A characteristic polynomial for the three-state quantum Potts model on an open chain of three sites

The bonds ⟨ij⟩ are 1–2, 2–3. Each site has one of three colours. A bond with equal colours has energy J, and each change of one site's colour has amplitude −h. Enclose the lowest eigenvalue E₀ for
  (a) J = −1; h = 1
  (b) J = −3; h = 1
  (c) J = 4; h = 1
  (d) J = −2; h = 1

Bounds are rounded outwards (lower ones down, upper ones up). Percentages come from the rounded numbers as printed.

(a) No off-diagonal element is positive, so by Perron–Frobenius some ground state is nonnegative and has every symmetry. Up to the site permutation (1 3), and renaming the colours, the amplitudes (with their weights) are ψ₁ on AAA (3), ψ₂ on AAB (12), ψ₃ on ABA (6), ψ₄ on ABC (6). The weight w counts the configurations that share an amplitude. H is symmetric for the squared norm Σ wψ², and ⟨H⟩ = Σ wψ(Hψ)/Σ wψ². On the amplitudes, H acts as
  (Hψ)₁ = −2ψ₁ − 4ψ₂ − 2ψ₃
  (Hψ)₂ = −ψ₁ − 3ψ₂ − ψ₃ − 2ψ₄
  (Hψ)₃ = −ψ₁ − 2ψ₂ − ψ₃ − 2ψ₄
  (Hψ)₄ = −4ψ₂ − 2ψ₃
The sums of the principal minors, size by size, are −2 − 3 − 1 = −6; 2 + 1 − 8 − 4 = −9; 16 + 8 + 4 = 28; −8. So q(x) = det(x − H) = x⁴ + 6x³ − 9x² − 28x − 8.

Expand about a whole number just below the spectrum: q(−7 + u) = u⁴ − 22u³ + 159u² − 392u + 90. The roots u are real because H is Hermitian, and positive because the signs alternate. With cₖ the coefficient of uᵏ, Σ 1/u = −c₁/c₀ and Σ 1/u² = (c₁² − 2c₀c₂)/c₀², and each sum exceeds the term of the lowest root. Σ 1/u = 196/45 gives E₀ ≥ −6.7705 (Newton's step), and Σ 1/u² = (392² − 2·90·159)/90² gives E₀ ≥ −7 + 90/√125044 ≥ −6.7455. The quotient of the sums is a weighted mean of the roots, so E₀ ≤ −7 + 392·90/125044 ≤ −6.7178. The trial state ψ = (6, 5, 4, 4) has Hψ = (−40, −33, −28, −28) and ⟨H⟩ = (−720 − 1980 − 672 − 672)/(108 + 300 + 96 + 96) = −6.74.

Hence −6.7455 ≤ E₀ ≤ −6.74, a gap of 0.12% of the trial energy's depth below the best unsymmetrized configuration (at −2). Numerically (uncertified) E₀ ≈ −6.74494, so the upper bound has 90% of the slack.

(b) Now
  (Hψ)₁ = −6ψ₁ − 4ψ₂ − 2ψ₃
  (Hψ)₂ = −ψ₁ − 5ψ₂ − ψ₃ − 2ψ₄
  (Hψ)₃ = −ψ₁ − 2ψ₂ − ψ₃ − 2ψ₄
  (Hψ)₄ = −4ψ₂ − 2ψ₃
The minors add to −6 − 5 − 1 = −12; 26 + 4 + 3 − 8 − 4 = 21; −12 + 48 + 24 + 12 = 72; −72. So q(x) = x⁴ + 12x³ + 21x² − 72x − 72.

Now q(−9 + u) = u⁴ − 24u³ + 183u² − 450u + 90. Σ 1/u = 5 gives E₀ ≥ −8.8000, and Σ 1/u² = (450² − 2·90·183)/90² gives E₀ ≥ −9 + 90/√169560 ≥ −8.7815. Their quotient gives E₀ ≤ −9 + 450·90/169560 ≤ −8.7611. The trial state ψ = (6, 3, 2, 2) has Hψ = (−52, −27, −18, −16) and ⟨H⟩ = (−936 − 972 − 216 − 192)/(108 + 108 + 24 + 24) = −193/22 ≤ −8.7727.

Hence −8.7815 ≤ E₀ ≤ −8.7727, a gap of 0.32% of the trial energy's depth below the best unsymmetrized configuration (at −6). Numerically E₀ ≈ −8.78106, so the upper bound has 95% of the slack.

(c) Now
  (Hψ)₁ = 8ψ₁ − 4ψ₂ − 2ψ₃
  (Hψ)₂ = −ψ₁ + 2ψ₂ − ψ₃ − 2ψ₄
  (Hψ)₃ = −ψ₁ − 2ψ₂ − ψ₃ − 2ψ₄
  (Hψ)₄ = −4ψ₂ − 2ψ₃
The minors add to 8 + 2 − 1 = 9; 12 − 10 − 4 − 8 − 4 = −14; −40 − 64 − 32 − 16 = −152; −128. So q(x) = x⁴ − 9x³ − 14x² + 152x − 128.

Now q(−5 + u) = u⁴ − 29u³ + 271u² − 883u + 512. Σ 1/u = 883/512 gives E₀ ≥ −4.4202, and Σ 1/u² = (883² − 2·512·271)/512² gives E₀ ≥ −5 + 512/√502185 ≥ −4.2775. Their quotient gives E₀ ≤ −5 + 883·512/502185 ≤ −4.0997. The trial state ψ = (3, 5, 9, 9) has Hψ = (−14, −20, −40, −38) and ⟨H⟩ = (−126 − 1200 − 2160 − 2052)/(27 + 300 + 486 + 486) = −1846/433 ≤ −4.2632.

Hence −4.2775 ≤ E₀ ≤ −4.2632, a gap of 0.34% of the trial energy's depth below the best unsymmetrized configuration (at 0). Numerically E₀ ≈ −4.2684, so the lower bound has 64% of the slack.

(d) Now
  (Hψ)₁ = −4ψ₁ − 4ψ₂ − 2ψ₃
  (Hψ)₂ = −ψ₁ − 4ψ₂ − ψ₃ − 2ψ₄
  (Hψ)₃ = −ψ₁ − 2ψ₂ − ψ₃ − 2ψ₄
  (Hψ)₄ = −4ψ₂ − 2ψ₃
The minors add to −4 − 4 − 1 = −9; 12 + 2 + 2 − 8 − 4 = 4; −4 + 32 + 16 + 8 = 52; −32. So q(x) = x⁴ + 9x³ + 4x² − 52x − 32.

Now q(−8 + u) = u⁴ − 23u³ + 172u² − 436u + 128. Σ 1/u = 109/32 gives E₀ ≥ −7.7065, and Σ 1/u² = (436² − 2·128·172)/128² gives E₀ ≥ −8 + 128/√146064 ≥ −7.6651. Their quotient gives E₀ ≤ −8 + 436·128/146064 ≤ −7.6179. The trial state ψ = (6, 4, 3, 3) has Hψ = (−46, −31, −23, −22) and ⟨H⟩ = (−828 − 1488 − 414 − 396)/(108 + 192 + 54 + 54) = −521/68 ≤ −7.6617.

Hence −7.6651 ≤ E₀ ≤ −7.6617, a gap of 0.093% of the trial energy's depth below the best unsymmetrized configuration (at −4). Numerically E₀ ≈ −7.66381, so the upper bound has 62% of the slack.